Positive kernels for the spin-1 chain with Ising couplings (3/4)^(r − 1) and short-range XX bonds

Each site n ∈ ℤ has a spin Sₙ of length 1 (ħ = 1), and

H = Σₙ Σᵣ J(r) SᶻₙSᶻₙ₊ᵣ + Σₙ [0.25 (SˣₙSˣₙ₊₁ + SʸₙSʸₙ₊₁)],

with J(r) = (3/4)^(r − 1) for every r ≥ 1. Bound the ground-state energy per site, e, with no cut-off on the range.

Bounds are rounded outwards (lower ones down, upper ones up), and each term of a lower bound is rounded down. Gaps and percentages come from the printed numbers.

For a block of ℓ adjacent spins with total spin T, let Q(ℓ) = (Tᶻ)² ≥ 0. Summed over positions, it holds each pair at distance r < ℓ with weight 2(ℓ − r), and each (Sᶻₙ)² with weight ℓ. Since J = 1, 3/4, 9/16, 27/64, 81/256, 243/1024, … is convex, the numbers a(ℓ) = [J(ℓ − 1) − 2J(ℓ) + J(ℓ + 1)]/2 are positive: a(4) = 9/512, a(5) = 27/2048, a(6) = 81/8192, a(7) ≈ 0.00742, …. Per site, the sum of a(ℓ)Q(ℓ) over ℓ ≥ 4 is ½G(0) (Sᶻₙ)² + Σᵣ G(r) SᶻₙSᶻₙ₊ᵣ, where G equals J for r ≥ 3 and continues inwards along a straight line, G(2) = 45/64, G(1) = 27/32 and G(0) = 63/64. G is called a positive kernel because this operator is nonnegative.

Taking that operator out of H leaves J − G = 5/32 at r = 1 and 3/64 at r = 2, the short-range terms, and the self-energy −(63/128) (Sᶻₙ)². This is the sum of the translates of

K = (5/64) (Sᶻ₁Sᶻ₂ + Sᶻ₂Sᶻ₃) + (3/64) Sᶻ₁Sᶻ₃ + (1/8) (Sˣ₁Sˣ₂ + Sʸ₁Sʸ₂ + Sˣ₂Sˣ₃ + Sʸ₂Sʸ₃) − (21/128) [(Sᶻ₁)² + (Sᶻ₂)² + (Sᶻ₃)²],

and so at least K's lowest level per site. The sectors of K begin at −0.629 for total Sᶻ = 0 (7 states), −0.6884 for ±1 (6), −0.443 for ±2 (3) and −37/128 ≈ −0.289 for ±3 (1). So e ≥ −0.6884.

A matrix-product state of bond dimension 24, with blocks of over 49 spins bounded piecewise by Cauchy–Schwarz, gives e ≤ −0.62549. It has ⟨Q(4)⟩ = 0.15, ⟨Q(5)⟩ = 0.89, ⟨Q(6)⟩ = 0.15, ⟨Q(7)⟩ = 0.89 and ⟨Q(12)⟩ = 0.15. Its Σ a(ℓ)⟨Q(ℓ)⟩ over 4 ≤ ℓ ≤ 49 is 0.033, which is 52% of the gap from −0.62549 down to −0.6884.

Using only blocks with ℓ ≥ 6 gives G(0), …, G(4) ≈ 0.7119, 0.6328, 0.5537, 0.4746, 0.3955, so J − G ≈ 0.3672, 0.1963, 0.0879, 0.0264. Sharing each remaining term unevenly among its copies on five spins gives

K = 0.065 Sᶻ₁Sᶻ₂ + 0.1186 Sᶻ₂Sᶻ₃ + 0.1186 Sᶻ₃Sᶻ₄ + 0.065 Sᶻ₄Sᶻ₅ + 0.075 Sᶻ₁Sᶻ₃ + 0.0463 Sᶻ₂Sᶻ₄ + 0.075 Sᶻ₃Sᶻ₅ + 0.04395 Sᶻ₁Sᶻ₄ + 0.04395 Sᶻ₂Sᶻ₅ + 0.0264 Sᶻ₁Sᶻ₅ + 0.055 (Sˣ₁Sˣ₂ + Sʸ₁Sʸ₂) + 0.07 (Sˣ₂Sˣ₃ + Sʸ₂Sʸ₃) + 0.07 (Sˣ₃Sˣ₄ + Sʸ₃Sʸ₄) + 0.055 (Sˣ₄Sˣ₅ + Sʸ₄Sʸ₅) − 0.015 (Sᶻ₁)² − 0.115 (Sᶻ₂)² − 0.096 (Sᶻ₃)² − 0.115 (Sᶻ₄)² − 0.015 (Sᶻ₅)².

The lowest sectors of K begin at −0.648911 for total Sᶻ = 0, −0.649402 for ±1, −0.552 for ±2 and −0.476 for ±3. So e ≥ −0.6495 − 0.0002 (rounding of the couplings) = −0.6497.

Below, couplings that fit in a cluster are bounded by minimizing over density matrices with equal left and right marginals. The longer ones are each set to their least value, −J(r), or absorbed in a kernel that equals J at those distances. It is the straight line, or an optimized one that may hold any squares of weighted sums of 25 adjacent spins. A gap is the distance to −0.62549 as a fraction of |e| ≈ 0.62549.

spins | ΣJ beyond the cluster | bond by bond | gap | straight line | gap | optimized | gap | its time
3 | 2.3 | −3.052 | 388% | −0.679 | 8.6% | −0.648 | 3.6% | 0.1 s
4 | 1.7 | −2.552 | 308% | −0.676 | 8.1% | −0.646 | 3.3% | 0.1 s
5 | 1.3 | −2.006 | 221% | −0.649 | 3.8% | −0.6317 | 0.99% | 0.5 s

Altogether −0.6317 ≤ e ≤ −0.62549. The lower bound comes from the table's optimized entry for five spins, by a separate certificate that is not printed. On five spins the optimized kernel leaves a gap of 0.00621, 222 times smaller than the 1.38051 from bounding far bonds one by one. The kernels there, and the uncertified means of SᶻₙSᶻₙ₊ᵣ, are:

r | J | straight-line G | optimized G | mean with the optimized G | in the trial state
0 | – | 0.71 | 0.63 | – | –
1 | 1.0 | 0.63 | 0.60 | −0.770 | −0.832
2 | 0.75 | 0.55 | 0.55 | 0.660 | 0.754
3 | 0.56 | 0.47 | 0.48 | −0.657 | −0.746
4 | 0.42 | 0.40 | 0.40 | 0.684 | 0.743